Particular solutions in a notched hexagon

The vertices are A(0, 0), B(1, 0), C(7, 1), D(5, 2), E(0, 2) and F(1, 1), anticlockwise. Enclose the lowest eigenvalues of the continuum −∇² with hard walls.

Bounds are rounded outwards (lower ones down, upper ones up), and the relative error ε is rounded up.

In polar coordinates about a corner, with θ = 0 on the next side and continuous across the polygon, write [ν] = J_ν(1.99r) sin νθ. If ν is a multiple of 180°/angle, this vanishes on both adjacent sides. The sum u of the terms below solves −∇²u = 1.99²u exactly, and is fitted to be small on the walls. Every fit starts from an accurate finite-element estimate of the level.

corner | angle | terms | r, θ at (2.4, 1.2) | value there
A | 45° | −1.09[4] | 2.683, 26.6° | −0.4182
B | 170.54° | 0.27[1.055] + 0.88[2.111] + 1.15[3.166] | 1.844, 31.1° | 0.8047
C | 36.03° | 1.78[4.996] | 4.604, 24.1° | −0.1434
D | 153.43° | −0.04[1.173] − 0.22[2.346] − 0.06[3.519] | 2.720, 17.1° | −0.0223
E | 45° | 0.4[4] | 2.530, 26.6° | 0.1509
F | 270° | 0.85[2/3] − 0.16[4/3] − 0.45[2] + 0.35[8/3] + 0.99[10/3] + 0.59[4] | 1.414, 143.1° | 0.6299

side | u at its midpoint, corner by corner | proved bound on its size along the side
AB | 0.016 − 0.030 − 0.098 + 0.134 = 0.022 | 0.029
BC | 0.058 − 0.077 − 0.082 + 0.085 = −0.016 | 0.037
CD | −0.195 + 0.099 + 0.024 + 0.067 = −0.005 | 0.026
DE | −0.1400 + 0.3289 − 0.1602 − 0.0257 = 0.0030 | 0.015
EF | 0.1592 − 0.3743 + 0.2129 + 0.0030 = 0.0008 | 0.0061
FA | −0.0280 + 0.0973 − 0.0116 − 0.0584 = −0.0007 | 0.0063

On the disc of radius 0.8 about (2.4, 1.2), the angular mean of u is 1.002 J₀(1.99r), whose square integrates to 1.002²π×0.8²(J₀² + J₁²), with J₀ = 0.460 and J₁ = 0.569 at the rim. So ‖u‖ ≥ 1.03. Then ε = (wall maximum)√area/‖u‖ ≤ 0.037√9/1.03 ≤ 0.11, and Moler–Payne puts a level between 1.99²/(1 ± ε), in [3.56, 4.45]. It is λ₁, since finite elements prove λ₂ ≥ 5.61. Longer sums, with the wavenumber refitted, give:

terms | relative error ε | lower | upper | time
24 | 0.017 | 3.92 | 4.06 | 0.5 s
32 | 0.0023 | 3.982 | 4.001 | 0.6 s
40 | 0.0011 | 3.9868 | 3.9957 | 0.6 s
48 | 0.00019 | 3.9905 | 3.9921 | 0.7 s

With one corner left out and all 40 terms placed at the others, ε is 0.44 without F (ν = 2/3), 0.013 without D (ν = 1.173), 0.0059 without B (ν = 1.055), 0.0011 without C (ν = 4.996), 0.00097 without E (ν = 4) and 0.00094 without A (ν = 4).

Higher levels are enclosed in the same way, and numbered by finite-element bounds on their neighbours.

level | the one before ≤ | the next ≥ | ε, 48 terms | enclosure
2 | 4.00 | 7.69 | 0.00032 | 5.6871 to 5.6908
3 | 5.69 | 10.3 | 0.00048 | 7.8143 to 7.8219
4 | 7.82 | 12.6 | 0.0011 | 10.591 to 10.616